Weighted clusters for the spin-1/2 Heisenberg model in a field on the quartz net, h = 0.8

Spins 1/2 sit on the infinite quartz net (a chiral four-coordinated net). Its 3D cell has three sites (A1 to A3), and A2(−1,−1,0) is A2 shifted by (−1,−1,0) cells. Each cell's six bonds are equivalent, with J = 1: A1–A2, A1–A2(−1,−1,0), A1–A3(0,0,1), A1–A3(0,−1,1), A2–A3, A2–A3(1,0,0).
H = Σ J Sᵢ·Sⱼ − h Σ Sᶻᵢ counts each bond once, with h = 0.8 and ħ = 1. Bound the ground-state energy per site, e.

Bounds are rounded outwards (lower ones down, upper ones up), and a tiny safety margin can shift even round values. Unless stated otherwise, gaps and percentages come from the printed numbers.

Let c be the mean of ⟨S·S⟩ over the bonds and m that of ⟨Sᶻ⟩ over the sites. Then e = 2c − 0.8 m. Let each bond take the field 0.2 |J| from each end. One bond splits by its total Sᶻ, with levels −0.75, 0.25, 0.05, 0.45. Term by term, e ≥ −2 × 0.75 = −1.5000.

Any state bounds e from above. These repeat a unit along the given cell vectors, perhaps with commuting or disjoint gates on top, so that interval arithmetic can evaluate them on the infinite lattice.
optimized unit | repeated by | e ≤
six unentangled spins | (1,0,0) (0,1,0) (0,0,2) | −0.54 + 10⁻⁶
six spins with 12 commuting gates exp(−iθSᶻSᶻ), one a bond, in local axes | (1,0,0) (0,1,0) (0,0,2) | −0.6683
one 16-site and one 2-site cluster | (2,1,0) (1,2,0) (0,0,2) | −0.6210
one 12-site cluster joined by three 4-site gates | (1,2,0) (1,1,−2) (1,0,0) | −0.6693

For Anderson's cluster bound, spread one cell's total couplings, 6 for c and −2.4 for m, over the matching terms in a cluster, to make an operator W. Averaged over its symmetry copies, ⟨W⟩ = 3e in the ground state, so e ≥ λ/3 for its lowest eigenvalue λ. The weights can be tuned, and other terms added with weights that cancel over equivalent places, since neither changes that average. These are six of 46 clusters tried with tuned weights, each the best trade-off of bound and simplicity in its size range, except V, picked as a weaker contrast:
I, A1 with its four neighbours: A1, A2, A3(0,0,1), A2(−1,−1,0), A3(0,−1,1)
II, A1 with its four neighbours and two further sites: A1, A2(−1,−1,0), A2, A3(0,−1,1), A3(0,0,1), A2(−1,−1,1), A2(0,0,1)
III, a bond with its six neighbours: A1, A2, A3, A3(0,0,1), A1(1,1,0), A2(−1,−1,0), A3(1,0,0), A3(0,−1,1)
IV, a bond with its six neighbours and four further sites: A1, A2, A3, A3(0,0,1), A1(1,1,0), A2(−1,−1,0), A3(1,0,0), A3(0,−1,1), A1(0,1,0), A2(−1,0,0), A1(0,0,−1), A2(0,0,1)
V, an octagon with four of its 16 neighbours: A1, A2, A3(1,0,0), A2(1,0,0), A1(1,0,0), A2(0,−1,0), A1(0,−1,0), A3(0,−1,1), A3(0,−1,0), A3(1,0,1), A1(1,1,0), A2(−1,−1,0)
VI, a bond with its six neighbours and six further sites: A1, A2, A3, A3(0,0,1), A1(1,1,0), A2(−1,−1,0), A3(1,0,0), A3(0,−1,1), A3(0,−1,0), A3(1,0,1), A1(0,0,−1), A2(0,0,1), A1(0,1,0), A2(−1,0,0)

The table has certified lower bounds on e, with the number of free weights in brackets. The gap is from a row's best bound to the best trial state's energy, relative to that energy's magnitude, 0.6693.
cluster | sites | bonds | equal weights | tuned weights | added pair terms | added three-site terms | gap | seconds
I | 5 | 4 | −0.9901 | −0.7816 (1) | none free | none free | 17% | 0.1
II | 7 | 6 | −0.9587 | −0.7795 (5) | −0.7713 (15) | −0.7667 (36) | 15% | 0.4
III | 8 | 7 | −0.9162 | −0.7684 (6) | −0.7596 (18) | −0.7517 (45) | 12% | 0.7
IV | 12 | 12 | −0.8606 | −0.7573 (11) | −0.7373 (55) | not run | 10% | 5
V | 12 | 14 | −0.8401 | −0.8113 (5) | −0.7901 (23) | −0.7817 (91) | 17% | 9
VI | 14 | 16 | −0.8377 | −0.7531 (14) | −0.7320 (80) | not run | 9.4% | 53
On VI, tuned weights close 50% of the gap from −0.8377 and added pair terms 13%. The 8 sites of III beat the 12 of V by 0.03.

Number the sites of IV from 1 to 12. Each row's terms share its weight evenly.
for | terms | equal weight | mean in a ground state of that W | tuned weight
c | 1–2 | 0.5 | −0.174 | 1.38
c | 1–4, 2–3 | 1 | −0.215 | 1.55
c | 1–6, 2–5 | 1 | −0.447 | 1.27
c | 1–8, 2–7 | 1 | −0.447 | 1.27
c | 3–10, 4–9 | 1 | −0.275 | 0.26
c | 3–11, 4–12 | 1 | −0.610 | 0.24
c | 9–10 | 0.5 | −0.601 | 0.03
m | 1, 2 | −0.4 | −0.095 | −1.52
m | 3, 4 | −0.4 | 0.033 | −0.38
m | 5, 6 | −0.4 | 0.286 | −0.21
m | 7, 8 | −0.4 | 0.286 | −0.21
m | 9, 10 | −0.4 | 0.004 | −0.05
m | 11, 12 | −0.4 | −0.014 | −0.03
Equal weights let c be −0.610 on 3–11 but −0.174 on the equivalent 1–2. Tuning gives these two terms the weights 0.12 and 1.4, and both means become −0.353 in a mixture of the tuned W's lowest states. For total Sᶻ = −1, 0, 1, 2, 3, W's lowest levels are −2.2306, −2.2715, −2.2719, −2.2429, −2.1689, and no other sector goes below the least of them. With these rounded weights, interval Cholesky factorization proves W ≥ −2.2719, so e ≥ −0.7573.

That optimum still tells apart operators that the lattice makes equivalent. Added terms equalize the sets (a), (b) and (c) in turn, each the best of up to four tried, using ten of the 44 further free weights.
set | added terms | mean just before its turn | weight
(a) | SˣSˣ + SʸSʸ on 1–10, 2–9 | −0.146 | 0.377
(a) | SˣSˣ + SʸSʸ on 3–6, 4–5 | −0.205 | −0.178
(a) | SˣSˣ + SʸSʸ on 7–11, 8–12 | −0.236 | −0.199
(b) | SˣSˣ + SʸSʸ on 1–3, 2–4 | 0.152 | −0.219
(b) | SˣSˣ + SʸSʸ on 1–12, 2–11 | 0.140 | −0.628
(b) | SˣSˣ + SʸSʸ on 3–9, 4–10 | 0.192 | 0.294
(b) | SˣSˣ + SʸSʸ on 5–7, 6–8 | 0.198 | 0.625
(b) | SˣSˣ + SʸSʸ on 5–12, 6–11 | 0.163 | −0.072
(c) | Sᶻ₁Sᶻ₃, Sᶻ₂Sᶻ₄ | 0.057 | 0.012
(c) | Sᶻ₁Sᶻ₁₂, Sᶻ₂Sᶻ₁₁ | 0.042 | −0.526
(c) | Sᶻ₃Sᶻ₉, Sᶻ₄Sᶻ₁₀ | 0.062 | 0.045
(c) | Sᶻ₅Sᶻ₇, Sᶻ₆Sᶻ₈ | 0.090 | 0.538
(c) | Sᶻ₅Sᶻ₁₂, Sᶻ₆Sᶻ₁₁ | 0.049 | −0.069
The 13 earlier weights are now 1.44, 1.429, 1.406, 1.416, 0.177, 0.088, 0.044, −1.561, −0.306, −0.245, −0.23, −0.047, −0.011. With this rounding, W ≥ −2.2289, so e ≥ −0.7430, a gain of 0.0143. With unrounded weights, the three steps bring 37%, 28% and 35% of the gain. The table's −0.7373 comes from a separate certificate, with all 55 free weights tuned to seven decimals.

The best lower bound is the table's entry for VI with added pair terms, whose certificate isn't printed. So −0.7320 ≤ e ≤ −0.6693, which is 0.1293 to 0.1920 below the unentangled state's −0.54. Diagonalizing 15 sites with periods (1,2,0) (1,0,1) (1,−1,−1) gives an uncertified −0.5477, which the upper bound rules out for the infinite lattice.
uncertified mean | optimum of cluster VI | best trial state | difference × coefficient in e
c | −0.3414 | −0.3042 | 0.0744
m | 0.0615 | 0.0762 | −0.0118
The last column adds up to 0.0626, which differs from cluster VI's gap of 0.0627 owing to rounding.

Retuning cluster IV, without added terms, at other values of h gives these bounds, beside its uncertified means:
h | e ≥ | c | m
0.2 | −0.7361 | −0.37 | 0.01
0.4 | −0.7396 | −0.36 | 0.03
0.6 | −0.7464 | −0.36 | 0.04
1 | −0.7724 | −0.34 | 0.08
1.2 | −0.7899 | −0.34 | 0.10
1.6 | −0.8379 | −0.30 | 0.14
Used as a trial state at another h, the original ground state has energy e + (−m)(h − 0.8), which can't be below that row's bound. Since e ≤ −0.6693, h = 1.6 gives m ≤ (−0.8379 + 0.6693)/(−0.8) ≤ 0.211 and h = 0.2 gives m ≥ (−0.7361 + 0.6693)/0.6 ≥ −0.112.